Enclosing the natural occupation numbers of HPF⁻

HPF⁻ lies in the yz plane, with z pointing from P to F and H on the +y side. It has P–H = 1.46 Å, P–F = 1.74 Å and ∠HPF = 96°. Ĥ is the Coulomb Hamiltonian of 14 electrons (12 more are frozen) in 9 orbitals: 6a′² 7a′² 8a′² 2a″² 9a′² 10a′² 3a″² of Hartree–Fock (RHF) in aug-cc-pVDZ, and the 2 virtual combinations closest to the STO-3G space. Its rounded integrals define a finite-basis problem, not the continuum one. Energies are in mEh, with totals counted from E(RHF) = −440.766 Eh. The Fock levels are 6a′ −1326 (93% on F), 7a′ −574 (55% on P), 8a′ −419 (85% on F), 2a″ −412 (96% on F), 9a′ −376 (59% on F), 10a′ −189 (66% on P), 3a″ −50 (95% on P), 11a′ 521 (81% on P) and 12a′ 651 (58% on P). Percentages are uncertified weights of orbitals on atoms and, below, of vectors in excitations i → a of the RHF determinant (only the largest are listed).

ψ is the lowest of 302 ¹A′ states (in Cs), and n₁ ≥ … ≥ n₉ are the eigenvalues of its spin-summed one-electron density matrix. Given sharp floors L under its energy and β under the next level, bound them from the energies E and occupations of trial states φ: the normalized Møller–Plesset wavefunctions through a given order. Bounds are rounded outwards. Widths are taken from the printed bounds; other table entries, intermediate steps and diagnostics use unrounded values.

As an exception, sums of occupations come from their rounded bounds. The margin (±) from Weyl's inequality is rounded up.

The second ¹A′ level (87% 10a′ → 11a′), rounded down, is β = 349. A verified Cholesky factorization of Ĥ − β plus a rank-one term proves that only ψ lies below it (this step needs the whole matrix, and is not timed below). A converged Temple bound gives L ≈ −31.2931. By Eckart, the angle between φ and ψ has sin²θ ≤ (E − L)/(β − L). Half of any orbital's occupation is a probability, sin²α, and no measurement separates two states by more than their angle, so α moves by at most θ. By min–max this holds for each n_k.

Order 2 lies 0.50093 above L, so θ ≤ arcsin √(0.50093/380.293) ≈ 0.03631. Its n₈ = 0.0192 has α = 0.0982, so ψ's lies between 2 sin²(0.0982 − θ) and 2 sin²(0.0982 + θ), in [0.007, 0.036]. Its n₇ = 1.9833 has α = 1.4794, so ψ's lies between 2 sin²(1.4794 − θ) and 2 sin²(1.4794 + θ), in [1.967, 1.994]. Weyl's inequality with the trace distance gives only n₈ = 0.0192 ± 0.0726, which does not even prove it positive. The last column divides by the uncertified true n₈ = 0.0249.
φ | dimension | ms to find φ | E − L | θ ≤ | true θ (uncertified) | n₇ of φ | of ψ | n₈ of φ | of ψ | width/n₈
RHF | 1 | <0.1 | 31.3 | 0.291 | 0.16 | 2 | [1.835, 2] | 0 | [0, 0.165] | 6.6
order 1 | 76 | 0.3 | 3.49 | 0.0960 | 0.057 | 1.9909 | [1.947, 2] | 0.0121 | [0, 0.060] | 2.4
order 2 | 302 | 0.5 | 0.501 | 0.0364 | 0.022 | 1.9833 | [1.967, 1.994] | 0.0192 | [0.007, 0.036] | 1.2
order 3 | 302 | 0.6 | 0.0795 | 0.0145 | 0.0089 | 1.9800 | [1.973, 1.986] | 0.0228 | [0.017, 0.030] | 0.52
order 4 | 302 | 0.7 | 0.0137 | 0.00601 | 0.0037 | 1.9786 | [1.9760, 1.9811] | 0.0242 | [0.0216, 0.0269] | 0.21
order 6 | 302 | 0.8 | 0.000578 | 0.00124 | 0.00068 | 1.9780 | [1.9774, 1.9785] | 0.0248 | [0.0242, 0.0254] | 0.048
order 8 | 302 | 0.9 | 4.76×10⁻⁵ | 0.000354 | 0.00015 | 1.9779 | [1.97774, 1.97804] | 0.0249 | [0.02473, 0.02505] | 0.013

With order 8's θ ≤ 0.000354:
occupation | φ's natural orbital | in φ | α | in ψ
n₁ | 91% 6a′ | 1.99991 | 1.56403 | [1.999898, 1.999918]
n₂ | 97% 2a″ | 1.99991 | 1.56393 | [1.999895, 1.999916]
n₃ | 83% 8a′ | 1.99918 | 1.55056 | [1.999151, 1.999210]
n₄ | 97% 3a″ | 1.99852 | 1.54363 | [1.998485, 1.998563]
n₅ | 83% 7a′ | 1.99379 | 1.51505 | [1.99371, 1.99388]
n₆ | 71% 9a′ | 1.98353 | 1.47993 | [1.98340, 1.98366]
n₇ | 74% 10a′ | 1.97789 | 1.46546 | [1.97774, 1.97804]
n₈ | 91% 12a′ | 0.02489 | 0.11179 | [0.02473, 0.02505]
n₉ | 91% 11a′ | 0.02238 | 0.10598 | [0.02222, 0.02253]

The weak occupations, from n₈ on, add up to [0.04695, 0.04758], while 14 less the others gives [0.04681, 0.04773]. Between 0.02 and 1.98, a common rule for choosing active orbitals, lie n₇ to n₉, and provably no others. Lowering L by 0.1 would widen n₈ to [0.018, 0.033], by 1 to [0.007, 0.053] and by 10 to [0, 0.145].

Varying ∠HPF, with new orbitals, order 8 gives:
∠HPF | E − L | β − L | θ ≤ | n₇ of φ | of ψ | n₈ of φ | of ψ
90° | 3.45×10⁻⁵ | 377 | 0.000303 | 1.9777 (10a′) | [1.97760, 1.97787] | 0.0254 (12a′) | [0.02527, 0.02555]
96° | 4.76×10⁻⁵ | 380 | 0.000354 | 1.9779 (10a′) | [1.97774, 1.97804] | 0.0249 (12a′) | [0.02473, 0.02505]
120° | 0.000162 | 339 | 0.000691 | 1.9757 (10a′) | [1.97540, 1.97602] | 0.0289 (11a′) | [0.02853, 0.02920]
140° | 0.000486 | 257 | 0.00138 | 1.9714 (10a′) | [1.9707, 1.9721] | 0.0357 (11a′) | [0.0349, 0.0365]
160° | 0.00247 | 162 | 0.00391 | 1.9663 (10a′) | [1.9643, 1.9684] | 0.0451 (11a′) | [0.0428, 0.0475]

So n₈ is lower at 96° than at any other value shown.